Testing nine moments of two boson modes

The a are boson annihilation operators. Does any state have these means?
  (a) ⟨a₂²⟩ = 0.3, ⟨a₂⁴⟩ = 0, ⟨a₁a₂²⟩ = 0.3, ⟨a₁†a₁⟩ = 0.5, ⟨a₂†a₂⟩ = 0.7, ⟨a₂†a₂³⟩ = 0, ⟨a₂†²a₁⟩ = −0.7, ⟨a₂†a₁a₂⟩ = −0.15, ⟨a₂†²a₂²⟩ = 1
  (b) ⟨a₂²⟩ = 0.16, ⟨a₂⁴⟩ = −0.3, ⟨a₁a₂²⟩ = 0.2, ⟨a₁†a₁⟩ = 1.44, ⟨a₂†a₂⟩ = 0.5, ⟨a₂†a₂³⟩ = −0.4, ⟨a₂†²a₁⟩ = 0.02, ⟨a₂†a₁a₂⟩ = 0.4, ⟨a₂†²a₂²⟩ = 0.26
  (c) ⟨a₂²⟩ = −0.4, ⟨a₂⁴⟩ = 0.4, ⟨a₁a₂²⟩ = 0.2, ⟨a₁†a₁⟩ = 0.5, ⟨a₂†a₂⟩ = 0.25, ⟨a₂†a₂³⟩ = −0.1, ⟨a₂†²a₁⟩ = 0.3, ⟨a₂†a₁a₂⟩ = 0.1, ⟨a₂†²a₂²⟩ = 0.2
  (d) ⟨a₂²⟩ = 0.4, ⟨a₂⁴⟩ = −0.2, ⟨a₁a₂²⟩ = −0.2, ⟨a₁†a₁⟩ = 0.5, ⟨a₂†a₂⟩ = 0.4, ⟨a₂†a₂³⟩ = 0.2, ⟨a₂†²a₁⟩ = −0.2, ⟨a₂†a₁a₂⟩ = −0.1, ⟨a₂†²a₂²⟩ = 0.2

(a) For A = x₁·a₁ + x₂·a₂†² + x₃·a₂†a₂ + x₄·a₂² with real x, every state has ⟨A†A⟩ = xᵀMx ≥ 0. Here Mᵢⱼ is the real part of ⟨Oᵢ†Oⱼ⟩, for the operators O in A. The given means are real, so the adjoint of each operator has the same mean:
  M₁₁ = ⟨a₁†a₁⟩; M₁₂ = ⟨a₁a₂²⟩; M₁₃ = ⟨a₂†a₁a₂⟩; M₁₄ = ⟨a₂†²a₁⟩
  M₂₂ = 2 + 4⟨a₂†a₂⟩ + ⟨a₂†²a₂²⟩; M₂₃ = 2⟨a₂²⟩ + ⟨a₂†a₂³⟩; M₂₄ = ⟨a₂⁴⟩
  M₃₃ = ⟨a₂†a₂⟩ + ⟨a₂†²a₂²⟩; M₃₄ = ⟨a₂†a₂³⟩
  M₄₄ = ⟨a₂†²a₂²⟩
With the given numbers, M = [[0.5, 0.3, −0.15, −0.7], [0.3, 5.8, 0.6, 0], [−0.15, 0.6, 1.7, 0], [−0.7, 0, 0, 1]]. No principal 2 × 2 minor is negative. Completing squares,
  20xᵀMx = (1/5)(−7x₁ + 10x₄)² + (1/5)(x₁ + 30x₂ − 15x₃)² − (1/11)(−102x₂ + 11x₃)² + (9700/11)x₂².

The squared forms are independent, so a negative coefficient makes xᵀMx negative for some x, and no state has these means. For example, A = 8a₁ + 6a₂² + a₂†a₂ − a₂†² demands 2 + 64⟨a₁†a₁⟩ − 4⟨a₂²⟩ + 5⟨a₂†a₂⟩ − 16⟨a₁a₂²⟩ + 16⟨a₂†a₁a₂⟩ + 96⟨a₂†²a₁⟩ − 12⟨a₂⁴⟩ + 10⟨a₂†a₂³⟩ + 38⟨a₂†²a₂²⟩ ≥ 0, but 2 + 64·0.5 − 4·0.3 + 5·0.7 − 16·0.3 + 16·(−0.15) + 96·(−0.7) + 38 = −0.1.

(b) With the given numbers, M = [[1.44, 0.2, 0.4, 0.02], [0.2, 4.26, −0.08, −0.3], [0.4, −0.08, 0.76, −0.4], [0.02, −0.3, −0.4, 0.26]]. Completing squares,
  50xᵀMx = (1/13)(x₁ − 15x₂ − 20x₃ + 13x₄)² + (2/611)(140x₁ − 176x₂ + 47x₃)² + (5/3431)(73x₁ + 863x₂)² − (72347/73)x₂².

No state has these means: A = a₁ − 6a₂² − 4a₂†a₂ − a₂†² demands 2 + ⟨a₁†a₁⟩ + 16⟨a₂²⟩ + 20⟨a₂†a₂⟩ − 2⟨a₁a₂²⟩ − 8⟨a₂†a₁a₂⟩ − 12⟨a₂†²a₁⟩ + 12⟨a₂⁴⟩ + 56⟨a₂†a₂³⟩ + 53⟨a₂†²a₂²⟩ ≥ 0, but 2 + 1.44 + 16·0.16 + 20·0.5 − 2·0.2 − 8·0.4 − 12·0.02 + 12·(−0.3) + 56·(−0.4) + 53·0.26 = −0.06.

(c) With the given numbers, M = [[0.5, 0.2, 0.1, 0.3], [0.2, 3.2, −0.9, 0.4], [0.1, −0.9, 0.45, −0.1], [0.3, 0.4, −0.1, 0.2]]. Completing squares,
  20xᵀMx = (3x₁ + 4x₂ − x₃ + 2x₄)² + (x₁ − 8x₂ + 5x₃)² − (1/4)(8x₂ − 13x₃)² + (101/4)x₃².

No state has these means: A = a₁ − 2a₂² − a₂†a₂ demands ⟨a₁†a₁⟩ + ⟨a₂†a₂⟩ − 2⟨a₂†a₁a₂⟩ − 4⟨a₂†²a₁⟩ + 4⟨a₂†a₂³⟩ + 5⟨a₂†²a₂²⟩ ≥ 0, but 0.5 + 0.25 − 2·0.1 − 4·0.3 + 4·(−0.1) + 5·0.2 = −0.05.

(d) With the given numbers, M = [[0.5, −0.2, −0.1, −0.2], [−0.2, 3.8, 1, −0.2], [−0.1, 1, 0.6, 0.2], [−0.2, −0.2, 0.2, 0.2]]. Completing squares,
  10xᵀMx = 2(−x₁ − x₂ + x₃ + x₄)² + (1/3)(3x₁ − 4x₂ + x₃)² + (1/33)(40x₂ + 11x₃)² − (196/11)x₂².

No state has these means: A = a₁ + 3a₂² − 2a₂†a₂ + a₂†² demands 2 + ⟨a₁†a₁⟩ − 8⟨a₂²⟩ + 8⟨a₂†a₂⟩ + 2⟨a₁a₂²⟩ − 4⟨a₂†a₁a₂⟩ + 6⟨a₂†²a₁⟩ + 6⟨a₂⁴⟩ − 16⟨a₂†a₂³⟩ + 14⟨a₂†²a₂²⟩ ≥ 0, but 2 + 0.5 − 8·0.4 + 8·0.4 + 2·(−0.2) − 4·(−0.1) + 6·(−0.2) + 6·(−0.2) − 16·0.2 + 14·0.2 = −0.3.